Six strictly correlated electrons in a row of three model atoms

On a continuous line, the density ρ is a sum of normalized peaks, with weights 1 for exp(−2|x|), 1.5 for exp(−3|x − 3|) and 3.5 for exp(−3|x − 9|). Pairs at distance d repel with w = exp(−d/5)/d. V is the least mean repulsion of any plan, a joint distribution of the six positions with density ρ.

Bounds on the repulsion are rounded outwards (lower ones down, upper ones up). Gaps come from the printed numbers.

Let N(x) be the mean number to the left of x. For falling, convex w, Seidl's plan is optimal (Colombo, De Pascale and Di Marino): draw t uniformly from (0, 1), and put the electrons where N(x) = t, t + 1, t + 2, t + 3, t + 4 and t + 5. It keeps the count in every interval as steady as whole numbers allow. Here the electrons' territories meet at x = 1.72, 3.14, 8.58, 8.95 and 9.19.

To bound its energy, cut t into K equal slices. Since w is convex, a pair's mean repulsion in a slice is at least w at its mean distance (Jensen), and at most the chord of w there, drawn across all distances that the positions' ranges allow (w at the least, if they are unbounded). For K = 5, with the chords from unrounded positions:
t | ranges of the positions | mean positions | repulsion ≥ | ≤
0 to 0.2 | −∞ to −0.46, 1.72 to 2.56, 3.14 to 3.31, 8.58 to 8.69, 8.95 to 8.99, 9.19 to 9.26 | −0.9582, 2.2856, 3.2138, 8.6416, 8.9699, 9.2223 | 9.64 | 10.54
0.2 to 0.4 | −0.46 to −0.11, 2.56 to 2.79, 3.31 to 3.67, 8.69 to 8.78, 8.99 to 9.03, 9.26 to 9.36 | −0.2651, 2.6909, 3.4565, 8.7382, 9.0098, 9.3066 | 10.03 | 10.66
0.4 to 0.6 | −0.11 to 0.11, 2.79 to 2.93, 3.67 to 8.05, 8.78 to 8.85, 9.03 to 9.07, 9.36 to 9.49 | −0.0001, 2.8637, 5.8596, 8.8129, 9.0516, 9.4198 | 9.09 | 10.91
0.6 to 0.8 | 0.11 to 0.46, 2.93 to 3.02, 8.05 to 8.41, 8.85 to 8.90, 9.07 to 9.13, 9.49 to 9.72 | 0.2646, 2.9766, 8.2619, 8.8738, 9.0994, 9.5943 | 10.80 | 11.59
0.8 to 1 | 0.46 to 1.72, 3.02 to 3.14, 8.41 to 8.58, 8.90 to 8.95, 9.13 to 9.19, 9.72 to ∞ | 0.8918, 3.0765, 8.5045, 8.9253, 9.1552, 10.0564 | 10.38 | 12.30

Averaging over the slices, with the last upper bound standing for V in gap/V:
K | V ≥ | V ≤ | gap/V | time
1 | 7.9 | no bound | – | 0.01 s
2 | 9.7 | 17.3 | 74% | 0.02 s
5 | 9.988 | 11.200 | 12% | 0.04 s
20 | 10.201 | 10.301 | 0.98% | 0.2 s
100 | 10.2136 | 10.2207 | 0.070% | 0.8 s
500 | 10.21468 | 10.21530 | 0.0061% | 4 s

The dual certificate is the Kantorovich potential u, whose slope at x is the leftward force from the other electrons when one is at x. With u(−∞) = 0, uncertified and from unrounded positions:
x | ρ | N(x) | the others | u′ | u
−1 | 0.14 | 0.068 | 2.2, 3.2, 8.6, 9.0, 9.2 | 0.14 | 0.34
0 | 1.0 | 0.500 | 2.9, 6.0, 8.8, 9.1, 9.4 | 0.14 | 0.51
1 | 0.14 | 0.934 | 3.1, 8.5, 8.9, 9.2, 10.1 | 0.24 | 0.68
2 | 0.13 | 1.028 | −1.4, 3.2, 8.6, 9.0, 9.2 | 0.70 | 1.10
3 | 2.3 | 1.749 | 0.3, 8.3, 8.9, 9.1, 9.6 | −0.05 | 2.20
4 | 0.11 | 2.462 | 0.0, 2.8, 8.8, 9.0, 9.4 | −0.69 | 1.05
5 | 0.0057 | 2.498 | 0.0, 2.9, 8.8, 9.1, 9.4 | −0.09 | 0.73
6 | 0.00093 | 2.500 | 0.0, 2.9, 8.8, 9.1, 9.4 | 0.17 | 0.78
7 | 0.013 | 2.504 | 0.0, 2.9, 8.8, 9.1, 9.4 | 0.61 | 1.13
8 | 0.26 | 2.587 | 0.1, 2.9, 8.8, 9.1, 9.5 | 2.65 | 2.44
9 | 5.2 | 4.250 | −0.3, 2.6, 3.4, 8.7, 9.3 | −0.04 | 11.68
10 | 0.26 | 5.913 | 0.9, 3.1, 8.5, 8.9, 9.2 | −2.71 | 2.37

Moving the peaks, with their shapes fixed (K = 200):
centres | V ≥ | V ≤
0, 1.5, 4.5 | 11.7185 | 11.7207
0, 2.25, 6.75 | 10.6661 | 10.6684
0, 4.5, 13.5 | 9.8546 | 9.8573
0, 6, 18 | 9.7263 | 9.7293